Weighted Anderson clusters for the spin-1 Heisenberg comb with two-spin teeth

Each cell n ∈ ℤ has spins aₙ, bₙ and cₙ of length 1 (ħ = 1), and

H = Σₙ [aₙ·aₙ₊₁ + aₙ·bₙ + bₙ·cₙ].

Bound the ground-state energy per cell, e, by sharing each coupling among its copies in a finite cluster, equally and then optimally.

Gaps and percentage ranges come from the printed, rounded bounds, and the ranges are rounded outwards (lower ends down, upper ends up).

If the translates of K add up to H, then e is at least K's lowest level. All bounds are verified and rounded outwards. On the consecutive sites a₁, b₁, c₁, a₂ (written a₁…a₂), equal shares give

K = a₁·a₂ + a₁·b₁ + b₁·c₁.

For total spin 0, with a₁ + b₁ of length 0, 1 or 2, the matrix is [[−2, 4√3/3, 0], [4√3/3, −2, √15/3], [0, √15/3, −2]]. The sectors of K begin at −2 − √7 ≈ −4.646 for total spin 0 (3 multiplets), −4.137 for 1 (6), −2.791 for 2 (6), −0.414 for 3 (3) and 3 for 4 (1). So e ≥ −4.646.

On a₁…b₂, equal shares give

K = a₁·a₂ + (1/2) (a₁·b₁ + a₂·b₂) + b₁·c₁.

The lowest sectors of K begin at −4.008 for total spin 0 (6 multiplets), −4.542 for 1 (15), −3.480 for 2 (15) and −1.935 for 3 (10). So e ≥ −4.542.

The lowest multiplet has ⟨a₁·b₁⟩ = −0.84 and ⟨a₂·b₂⟩ = −1.24. To first order, moving part of a positive coupling to a copy with a higher mean raises the level. Optimizing and rounding gives

K = a₁·a₂ + 0.75 a₁·b₁ + 0.25 a₂·b₂ + b₁·c₁.

The lowest sectors of K begin at −4.058 for total spin 0, −4.503 for 1, −3.719 for 2 and −2.268 for 3. So e ≥ −4.503. This cluster's −4.501 in the table below uses the shares before rounding.

Matrix-product states of bond dimension χ give e ≤ −3.679 (χ = 2), −3.928 (χ = 4), −4.025 (χ = 8), −4.037 (χ = 16), −4.042 (χ = 32) and −4.043 (χ = 48). For 8 of the 13 clusters tried, picked by their results, the table has the lower bound with equal shares, that level's total spin, and the bound with optimized shares. A gap is the distance to −4.043 as a fraction of |e| ≈ 4.043.

cluster | spins | states | equal shares | total spin | gap | optimized | gap | time
a₁…a₂ | 4 | 81 | −4.646 | 0 | 15% | −4.646 | 15% | 0.02 s
a₁…b₂ | 5 | 243 | −4.542 | 1 | 12% | −4.501 | 11% | 0.04 s
a₁…c₂ | 6 | 729 | −4.501 | 0 | 11% | −4.501 | 11% | 0.02 s
a₁…a₃ | 7 | 2187 | −4.220 | 1 | 4.4% | −4.198 | 3.8% | 0.1 s
b₁…b₃ | 7 | 2187 | −4.654 | 1 | 15% | −4.501 | 11% | 0.09 s
c₁…c₃ | 7 | 2187 | −4.501 | 1 | 11% | −4.501 | 11% | 0.03 s
c₁…a₄ | 8 | 6561 | −4.220 | degenerate | 4.4% | −4.198 | 3.8% | 0.2 s
a₁…c₃ | 9 | 19683 | −4.196 | 1 | 3.8% | −4.175 | 3.3% | 0.7 s

So −4.175 ≤ e ≤ −4.043. The lower bound comes from the row a₁…c₃, whose shares are listed below. The cluster b₁…b₃, which cuts a₁·a₂, a₁·b₁ on the left and a₃·a₄, b₃·c₃ on the right, leaves an optimized gap of 0.458, which is 3.0 times the 0.155 of a₁…a₃, which cuts a₀·a₁ on the left and a₃·a₄, a₃·b₃ on the right. On a₁…a₃ optimizing gains 0.022. With the rest kept equal, reweighting aₙ·aₙ₊₁ alone recovers 47% of the unrounded gain; aₙ·bₙ alone, 77%; bₙ·cₙ alone, 56% (separate gains need not add up).

On a₁…c₃, the rounded shares below, listed from left to right, prove e ≥ −4.175. At the optimum, some state of the lowest level gives all copies of a term one mean. The means are uncertified.

term | copies' means at equal shares | new shares | common mean at the optimum | trial state
aₙ·aₙ₊₁ | −1.36, −1.36 | 0.5, 0.5 | −1.331 | −1.189
aₙ·bₙ | −1.26, −0.95, −1.26 | 0.25, 0.5, 0.25 | −1.148 | −1.149
bₙ·cₙ | −1.63, −1.79, −1.63 | 0.31, 0.38, 0.31 | −1.696 | −1.706

The classical energy is −3, so fluctuations deepen it by 34.7 to 39.2%. Linear spin-wave theory gives −3.9466, above [−4.175, −4.043].

With coupling J on bₙ·cₙ, the cluster a₁…b₂ has these rounded best shares. The upper bounds use χ ≤ 16.

J | equal-share bound | shares of aₙ·bₙ | e ≥ | e ≤
0.25 | −3.259 | 0.6, 0.4 | −3.254 | −2.873
0.5 | −3.654 | 0.7, 0.3 | −3.641 | −3.228
1.5 | −5.487 | 0.75, 0.25 | −5.418 | −4.913
2 | −6.454 | 0.75, 0.25 | −6.361 | −5.828